Closing an energy window from both sides: 5 electrons in 8 orbitals of Li₄⁻ as a rhombus with sides of 2.80 Å and an angle of 85° at atoms 1 and 3

Li₄⁻, as a rhombus with sides of 2.80 Å and an angle of 85° at atoms 1 and 3. It lies in the yz plane. We keep 5 electrons in 8 delocalized ROHF/6-31G* orbitals of the doublet, named by their main parts, and freeze the other 8. Filled in the mean field: 1 = σ(Li2–Li1–Li4) + σ(Li2–Li3–Li4), 2 = σ(Li2–Li1–Li4) − σ(Li2–Li3–Li4). Half filled: 3 = py(Li1) + sp(Li2) + py(Li3) − sp(Li4). Empty: 4 = pz(Li3) − py(Li1) + py(Li4) + σ*(Li1–Li2–Li3) − σ*(Li1–Li4–Li3), 5 = pz(Li3) + py(Li1) + py(Li4) + σ*(Li1–Li4–Li3), 6 = pz(Li3) − py(Li4) + σ*(Li1–Li2–Li3), 7 = pz(Li3) − σ*(Li1–Li2–Li3) − σ*(Li1–Li4–Li3), 8 = py(Li1) + σ*(Li1–Li2–Li3) − σ*(Li1–Li4–Li3).

H = Σ h_pq E_pq + ½ Σ (pq|rs)(E_pq E_rs − δ_qr E_ps), where E_pq = a_p†a_q + b_p†b_q, and a and b annihilate up and down electrons. Our bounds are for this finite model, defined by these rounded integrals, with h_pq = h_qp, (pq|rs) = (qp|rs) = (rs|pq) and all others zero. Repulsion integrals under 12 were replaced by their mean field. All energies are in millihartree.
h11 = −788, h22 = −622, h33 = −598, h44 = −553, h55 = −543, h66 = −476, h77 = −430, h88 = −397, h14 = −17, h15 = −25, h16 = 6, h25 = 52, h27 = 52, h34 = 1, h35 = −3, h36 = −66, h37 = 1, h38 = −4, h56 = 12
(11|11) = 213, (11|22) = 170, (11|33) = 164, (11|44) = 173, (11|55) = 176, (11|66) = 171, (11|77) = 172, (11|88) = 172, (22|22) = 160, (22|33) = 143, (22|44) = 155, (22|55) = 158, (22|66) = 146, (22|77) = 154, (22|88) = 157, (33|33) = 161, (33|44) = 155, (33|55) = 146, (33|66) = 154, (33|77) = 155, (33|88) = 158, (44|44) = 169, (44|55) = 148, (44|66) = 152, (44|77) = 157, (44|88) = 171, (55|55) = 191, (55|66) = 169, (55|77) = 157, (55|88) = 142, (66|66) = 179, (66|77) = 155, (66|88) = 145, (77|77) = 163, (77|88) = 163, (88|88) = 193
(12|12) = 37, (13|13) = 31, (14|14) = 18, (15|15) = 21, (16|16) = 15, (17|17) = 12, (23|23) = 13, (24|24) = 25, (25|25) = 25, (27|27) = 16, (28|28) = 12, (34|34) = 25, (35|35) = 14, (36|36) = 22, (37|37) = 13, (38|38) = 13, (45|45) = 17, (46|46) = 28, (47|47) = 13, (48|48) = 23, (56|56) = 24, (57|57) = 15, (78|78) = 29
(11|14) = 17, (11|15) = 25, (11|25) = −19, (11|27) = −18, (11|36) = 22, (22|27) = −16, (22|36) = 13, (33|25) = −13, (33|56) = −12, (44|12) = 12, (44|25) = −12, (55|12) = −22, (55|13) = −16, (55|14) = 13, (55|15) = 18, (55|16) = −12, (55|24) = 12, (55|45) = 16, (55|78) = 13, (66|12) = −13, (66|13) = −14, (66|14) = 12, (66|15) = 14, (66|34) = 12, (66|46) = −14, (66|48) = 14, (66|78) = 13, (77|25) = −15, (88|12) = 26, (88|25) = −20, (88|34) = −19, (88|45) = −17, (88|48) = −12, (88|56) = −15
(12|34) = −22, (12|35) = 13, (12|45) = −18, (12|48) = −17, (12|56) = −12, (13|24) = −21, (13|25) = 13, (13|36) = 12, (13|46) = 22, (13|47) = −14, (13|57) = 13, (13|78) = −27, (24|78) = 21, (25|46) = 16, (25|56) = 18, (25|78) = −13, (34|48) = 14, (36|46) = 14, (36|78) = −13, (46|56) = 14, (46|57) = 13, (46|78) = −19, (47|78) = 13, (57|78) = −13

We want a narrow window on the energy E of the lowest doublet. Is the lower bound or the trial state more at fault? The variational 2-RDM (two-electron reduced density matrix) lower bound, or bootstrap, is a semidefinite program. Its unknowns are the one- and two-body moments (expectation values), and it minimizes ⟨H⟩ under conditions that the true state meets. The moments that it finds, the minimizer, need not be those of any state. They can be taken real, and averaged over spin rotations. For an open shell, averaging over rotations makes the program smaller but the bound weaker. We start with the sum rules ⟨N⟩ = 5, ⟨E_pq N⟩ = 5⟨E_pq⟩ and ⟨S²⟩ = ¾, and with ⟨O†O⟩ ≥ 0 for every O that removes two electrons (the P condition), adds two (Q) or moves one (G). At each step we try further conditions, going on to larger ones, up to a limit, if none gains much. We shortlist them by their results, and from that list keep the cheapest that gains at least half as much as the best. We then try some larger trial states, and take the smallest that would gain more than that condition did. As if full CI were out of reach, we allow at most 856 coefficients.

For orbital 1, say, α1 = a1†a1, β1 = b1†b1, α1′ = 1 − α1, n1 = E11, m1 = 2 − n1, q1 = n1 − 1, S1 is its spin, and z1, s1 and d1 project on zero, single and double occupation. A configuration lists the number of electrons in each orbital. The upper bound comes from a cheap configuration-interaction (CI) trial state, here CI in the configurations 22100000, 11210000, 20120000, 20102000, 11201000, 02102000 and 02120000, at −1880.042. Its main configurations, with their weights rounded down, are 22100000 96.1%, 11210000 1.4%, 20120000 0.83%, 20102000 0.63%, 11201000 0.53%, 02102000 0.16%. We start from the minimizer's likeliest configuration, and add others, now and later, in order of their gains in perturbation theory. Numbers are computed in floating point unless they are called proved. Proved bounds are rounded outwards. Unproved energies and gains can be off by 1 in their last digit, as we round them so that they add up. Working uses the printed numbers, an expectation value given without working uses the unrounded moments, and a 0 may be a small number rounded.

Step 1. P, Q and G give −1894.198, which leaves a gap of 14.156. We show a few of the moments, rounded, in units of 10⁻⁴. We mostly pick ones that differ a lot from the trial state's, or that a test below depends on.
moment | meaning | trial state | minimizer
m2 | holes in orbital 2 | 498 | 2427
s3 | orbital 3 singly occupied | 9797 | 8755
z1 | orbital 1 empty | 33 | 368
z2 | orbital 2 empty | 147 | 564
S1·S3 | spin correlation of orbital 1 and orbital 3 | 0 | −216
S2·S3 | spin correlation of orbital 2 and orbital 3 | 0 | 407
E31E42 | electrons from orbital 1 to orbital 3 and from orbital 2 to orbital 4 | 1691 | 2718
Against the trial state, the minimizer changes the terms of H that move no electrons by +33.11. Among the others, it saves most on moving two electrons from orbitals 1 and 2 to orbitals 3 and 4 (−4.31), then two electrons from orbitals 1 and 3 to orbitals 2 and 4 (−4.13), then an electron from orbital 1 to orbital 6 (−3.27).

Erdahl's T1 condition is ⟨O†O + OO†⟩ ≥ 0 for any sum O of products of three annihilators. The three-body terms cancel. T2 is like T1, but for products of a creator followed by two annihilators. The negative eigenvalues of the whole T1 matrix, over spin orbitals, add up to −6161 in those units, with most weight on products of the orbitals 234 (10%), 235 (8%), 125 (7%) and 124 (7%). Those of T2 add up to −27050, led by 1†14 (3%), 1†12 (3%), 4†14 (3%) and 4†24 (3%).

To find the numbered tests, we scan thousands of simple inequalities at the minimizer, and pick a few that it breaks, favouring short ones with a large estimated gain.

(1) The spin of orbital 3 can couple to orbital 2 only while that holds one electron, and S2·S3 is −¾ in a singlet and ¼ in a triplet. So S2·S3 ≤ ¼ s2.
⟨¼ s2 − S2·S3⟩ = ¼(1299) − 407 ≈ −82, which is impossible. The trial state gives 51.

(2) The spin of orbital 1 can't pair fully with orbitals 2 and 3 at once. They have spin j ≤ 1, and its product with a spin ½ is at least −(j + 1)/2. So S1·(S2 + S3) ≥ −s1.
⟨s1 + S1·S2 + S1·S3⟩ = 208 + (−129) + (−216) = −137, which is impossible. The trial state gives 194. Mixing in 137/331 ≈ 41% of the trial state would repair it, so alone it can close at most that much of the gap.

T2′ extends T2 by letting each of its two squares add its own single annihilators, on any of the same orbitals, to O. Braces limit O to some orbitals. Three sets in braces give the orbitals for each of O's three factors. Doublet or quartet limits O to that spin. We can ask that a few orbitals have a positive reduced density matrix, with only the electron numbers and spins that the other orbitals can complete. Its higher moments are new unknowns, shared with any other condition on those orbitals.
A condition's cost is its number of Lagrange multipliers: one for an equation or inequality, and r(r + 1)/2 for each spin block with r rows, which makes 6304 for P, Q and G. Its least eigenvalue is that of its matrix at the current minimizer, in the moments' units, with a row for each distinct product of operators. Its gain is the rise in the bound when we add it and solve again. A density matrix has a row for each allowed state. Higher moments are chosen to make the least eigenvalue as large as possible, even where kept conditions share them.
To search for good orbitals for a type of condition, we estimate the gains of many choices, solve with up to three of the most promising, and list the best. Other candidates may just take the orbitals of a numbered test. In all we solve with 12 conditions, and list 8.
condition | cost | least eigenvalue | gain
(2) alone | 1 | – | 0.074
density matrix of {2,3} | 15 | −42 | 0.049
quartet T2 on {2,4,5} | 45 | −113 | 0.293
(1) for every choice of orbitals | 56 | – | 0.049
T2′ on {2,7} | 81 | −11 | 0.079
density matrix of {1,2,3} | 104 | −23 | 0.683
T2′ on {1,5}†{1}{4,5} | 115 | −59 | 0.081
T1 on {4,5}{1,2,5}{2,3,4} | 396 | −271 | 1.684
We keep T1 on {4,5}{1,2,5}{2,3,4}, and the gap falls to 12.472.

We can also lower the upper bound. The trial state has 9 coefficients, one for each spin-adapted configuration, and we try some with more.
trial state | coefficients | fall in energy
the same CI with 12100100, 20100020, 02100200, 11111000, 02100020, 20100002, 11102000 and 22000100 added | 23 | 2.157
multireference CISD (up to two electrons moved from 22100000 or 11210000) | 416 | 3.340
multireference CISD (up to two electrons moved from 22100000, 11210000 or 20120000) | 468 | 3.442
CI with at most three singly occupied orbitals | 728 | 3.058
We move to the same CI with 12100100, 20100020, 02100200, 11111000, 02100020, 20100002, 11102000 and 22000100 added, at −1882.199, and the gap falls to 10.315.

Step 2.
moment | meaning | trial state | minimizer
d6 | orbital 6 doubly occupied | 5 | 127
m2 | holes in orbital 2 | 540 | 2189
q3 | excess electrons in orbital 3 | 191 | 708
s3 | orbital 3 singly occupied | 9795 | 8995
E21E43 | electrons from orbital 1 to orbital 2 and from orbital 3 to orbital 4 | 37 | 773

The negative eigenvalues of T1 add up to −2981, led by 334 (9%), 134 (6%), 116 (5%) and 145 (5%). Those of T2 add up to −19338, led by 1†14 (3%), 1†12 (3%), 4†14 (3%) and 1†13 (2%).

(3) This tests the amplitude for moving two electrons from orbitals 1 and 2 to orbitals 3 and 4 with the T1 operators u = a3b3a4, v = a1a2b3 and w = b1a2a3, writing (u,v) for ⟨u†v + vu†⟩.
(u,u) = ⟨α3β3α4 + α3′β3′α4′⟩ = ⟨1 − α3 − β3 − α4 + α3β3 + α3α4 + β3α4⟩ = 10000 − 5354 − 5354 − 514 + 856 + 214 + 231 = 79
(v,v) = ⟨α1α2β3 + α1′α2′β3′⟩ = ⟨β3 + α1′α2′ − α1′β3 − α2′β3⟩ = 5354 + 250 − 154 − 786 = 4664
(w,w) = ⟨β1α2α3 + β1′α2′α3′⟩ = ⟨α3 + β1′α2′ − β1′α3 − α2′α3⟩ = 5354 + 304 − 154 − 682 = 4822
(u,v) = ⟨−a3†a4†a2a1⟩ = −583
(u,w) = ⟨a4†b3†b1a2⟩ = 633
(v,w) = ⟨−a1†b3†b1a3⟩ = −108
For O = 8u + v − w, (O,O) = 64(79) + 4664 + 4822 + 16(−583) − 16(633) − 2(−108) = −4698, which is impossible. The trial state gives 1451.

(4) X = α3 + α6 − β6 takes integer values, so X(X − 1) ≥ 0.
⟨½X(X − 1)⟩ = ⟨β6 + α3α6 − α3β6 − α6β6⟩ = 146 + 28 − 73 − 127 = −26, which is impossible. The trial state gives 6.7. So alone it can close at most 26/32.7 ≈ 80% of the gap.

We solve with 17 conditions, and list 9. From a long list like this one we also drop some at random, but never the best of all.
condition | cost | least eigenvalue | gain
(4) alone | 1 | – | 0.035
T1 on {3}{1,3}{2,4} | 24 | −82 | 0.058
density matrix of {1,2,3} | 104 | −6.4 | 0.052
T1 on {1,2,3,4} | 220 | −108 | 0.230
quartet T2 on {1,2,3,4} | 300 | −136 | 0.448
T2′ on {1,2}†{1,2,3}{1,2,3,4} | 819 | −85 | 0.173
T1 on {1,2,3,4,5} | 875 | −149 | 0.865
T2′ on {1,2,3,4}†{1,4}{1,2,3} | 1588 | −223 | 1.015
T2 on {1,2,3,4,5}†{1,2}{1,4,5} | 1865 | −109 | 0.577
The last addition has cut the gain of the density matrix of {1,2,3} from 0.683 to 0.052. We keep T1 on {1,2,3,4,5}, and the gap falls to 9.450.

trial state | coefficients | fall in energy
the same CI with 10210010, 22001000, 20100200 and 11120000 added | 29 | 0.334
the same CI with 10210010, 22001000, 20100200, 11120000, 21101000, 11110100, 00122000 and 11110001 added | 42 | 0.582
CI with at most one singly occupied orbital | 168 | −5.575
multireference CISD (up to two electrons moved from 22100000 or 11210000) | 416 | 1.183
We move to multireference CISD (up to two electrons moved from 22100000 or 11210000), at −1883.382, and the gap falls to 8.267.

Step 3.
moment | meaning | trial state | minimizer
d6 | orbital 6 doubly occupied | 8 | 128
m2 | holes in orbital 2 | 681 | 1933
s3 | orbital 3 singly occupied | 9734 | 9060
S3·S6 | spin correlation of orbital 3 and orbital 6 | −16 | −75
E21E43 | electrons from orbital 1 to orbital 2 and from orbital 3 to orbital 4 | 75 | 621
Against the trial state, the minimizer changes the terms of H that move no electrons by +21.48. Among the others, it saves most on moving two electrons from orbitals 1 and 3 to orbitals 2 and 4 (−2.40), then two electrons from orbitals 1 and 2 to orbitals 3 and 4 (−2.33), then an electron from orbital 1 to orbital 6 (−2.00).

The negative eigenvalues of T1 add up to −1897, led by 136 (12%), 116 (6%), 146 (6%) and 134 (6%). Those of T2 add up to −15863, led by 1†14 (3%), 1†12 (3%), 6†36 (3%) and 1†13 (3%).

(5) X = α3 + α6 + α8 − β6 − β8 takes integer values, so X(X − 1) ≥ 0.
⟨½X(X − 1)⟩ = ⟨β6 + β8 + α3α6 − α3β6 + α3α8 − α3β8 − α6β6 + α6α8 − β6α8 − α6β8 + β6β8 − α8β8⟩ = 147 + 18 + 25 − 75 + 5 − 4 − 128 + 7 − 7 − 7 + 7 − 15 = −27, which is impossible. The trial state gives 11.5.

(6) W = S3·S6 − S5·S6 vanishes unless orbital 6 has an unpaired electron. If only orbital 3 has one too, W ≥ −¾, and if only 5 has, W ≥ −¼. If both have, W is 0 in the quartet and ±½√3 in the doublets. So, rounding down, W ≥ −⅞ s6.
⟨⅞ s6 + S3·S6 − S5·S6⟩ = ⅞(40) + (−75) − 15 = −55, which is impossible. The trial state gives 20.5. So alone it can close at most 55/75.5 ≈ 73% of the gap.

We solve with 12 conditions, and list 8.
condition | cost | least eigenvalue | gain
(6) alone | 1 | – | 0.055
density matrix of {3,6,8} | 104 | −2.4 | 0.079
(5) for every choice of orbitals | 168 | – | 0.035
T2′ on {1,3,6} | 606 | −61 | 0.189
T2 on {3,6}†{1,2,3}{3,4,6} | 731 | −63 | 0.244
density matrix of {1,2,3,4} | 847 | −4.4 | 2.023
T2′ on {1,2,3,4}†{1,4}{1,2,3} | 1588 | −154 | 0.665
T2′ on {1,2,3,4,5}†{1,2}{1,4,5} | 2470 | −104 | 0.582
We keep the density matrix of {1,2,3,4}, and the gap falls to 6.244.

trial state | coefficients | fall in energy
the same CI with 00122000, 10102100 and 20020001 added | 420 | 0.111
the same CI with 00122000, 10102100, 20020001, 01102100, 00102020, 20012000, 02012000 and 01102010 added | 427 | 0.163
multireference CISD (up to two electrons moved from 22100000, 11210000 or 20120000) | 468 | 0.102
CISDT (up to three electrons moved from 22100000) | 608 | 0.135
The condition gained more, so the trial state stays.

Step 4.
moment | meaning | trial state | minimizer
d6 | orbital 6 doubly occupied | 8 | 100
m2 | holes in orbital 2 | 681 | 1538
s3 | orbital 3 singly occupied | 9734 | 9300
S3·S6 | spin correlation of orbital 3 and orbital 6 | −16 | −72
E61 | an electron from orbital 1 to orbital 6 | 0 | −12

The negative eigenvalues of T1 add up to −1179, led by 136 (9%), 134 (8%), 116 (8%) and 225 (7%). Those of T2 add up to −10840, led by 6†36 (3%), 6†16 (3%), 5†25 (2%) and 6†26 (2%).

(7) The spin of orbital 6 can't pair fully with orbitals 2 and 3 at once. They have spin j ≤ 1. So S6·(S2 + S3) ≥ −s6.
⟨s6 + S2·S6 + S3·S6⟩ = 31 + (−14) + (−72) = −55, which is impossible. The trial state gives 24.7. So alone it can close at most 55/79.7 ≈ 69% of the gap.

We solve with 16 conditions, and list 9.
condition | cost | least eigenvalue | gain
(7) alone | 1 | – | 0.061
(7) for every choice of orbitals | 168 | – | 0.076
T1 on {1,3,4}{1,3,5}{1,2,3,6} | 1039 | −68 | 0.239
T2′ on {1,2,3,4}†{1,4}{1,2,3} | 1588 | 18 | 0.000
T2′ on {1,2,3,5,6}†{5,6}{1,3,5} | 2470 | −57 | 0.254
T2′ on {1,3,5,6} | 2928 | −76 | 0.474
T1 on {1,2,3,4,5,6,7} | 6958 | −110 | 1.379
T1 on {1,2,3,4,5}{1,2,3,4,5}{2,3,4,5,6,7,8} | 7490 | −103 | 1.034
T2 on {1,2,3,4,5,6}†{1,2,5}{2,4,5,6} | 8745 | −83 | 0.750
We keep T1 on {1,2,3,4,5,6,7}, and the gap falls to 4.865.

trial state | coefficients | fall in energy
the same CI with 00122000, 10102100 and 20020001 added | 420 | 0.111
the same CI with 00122000, 10102100, 20020001, 01102100, 00102020, 20012000, 02012000 and 01102010 added | 427 | 0.163
multireference CISD (up to two electrons moved from 22100000, 11210000 or 20120000) | 468 | 0.102
CISDT (up to three electrons moved from 22100000) | 608 | 0.135
The condition gained more, so the trial state stays.

We stop here, at our limit of four steps.

These four additions cost 9076. Leaving out each addition in turn would lose 0.000, 0.000, 1.279 and 1.379. So T1 on {1,2,3,4,5}, for one, could now be dropped. For comparison, with the last trial state, P, Q and G would leave 5.889 with all of T1 at a cost of 15792, or 1.017 with all of T2′ at a cost of 164856.

For the member of the multiplet with Sz = S, which S₊ annihilates, instead of the average over rotations, P, Q and G alone would cost 18200 and leave an energy gap of 5.729.

For the conditions that we kept, the Lagrange multipliers write H as a constant plus terms with nonnegative expectation values (a sum-of-squares certificate, too long to print). Rounding them and the trial state, checking in exact arithmetic and rounding the result outwards proves −1888.248 ≤ E ≤ −1883.381.
Evaluating the certificate in the trial state shows where the remaining gap is, rounded so as to add up: 1.297 in P, 1.860 in G, 0.680 in the density matrix of {1,2,3,4} and 1.028 in T1 on {1,2,3,4,5,6,7}. The other conditions have under 0.001 each. Full CI, which is affordable here, gives −1883.614, so 0.232 of the gap is the trial state's own error.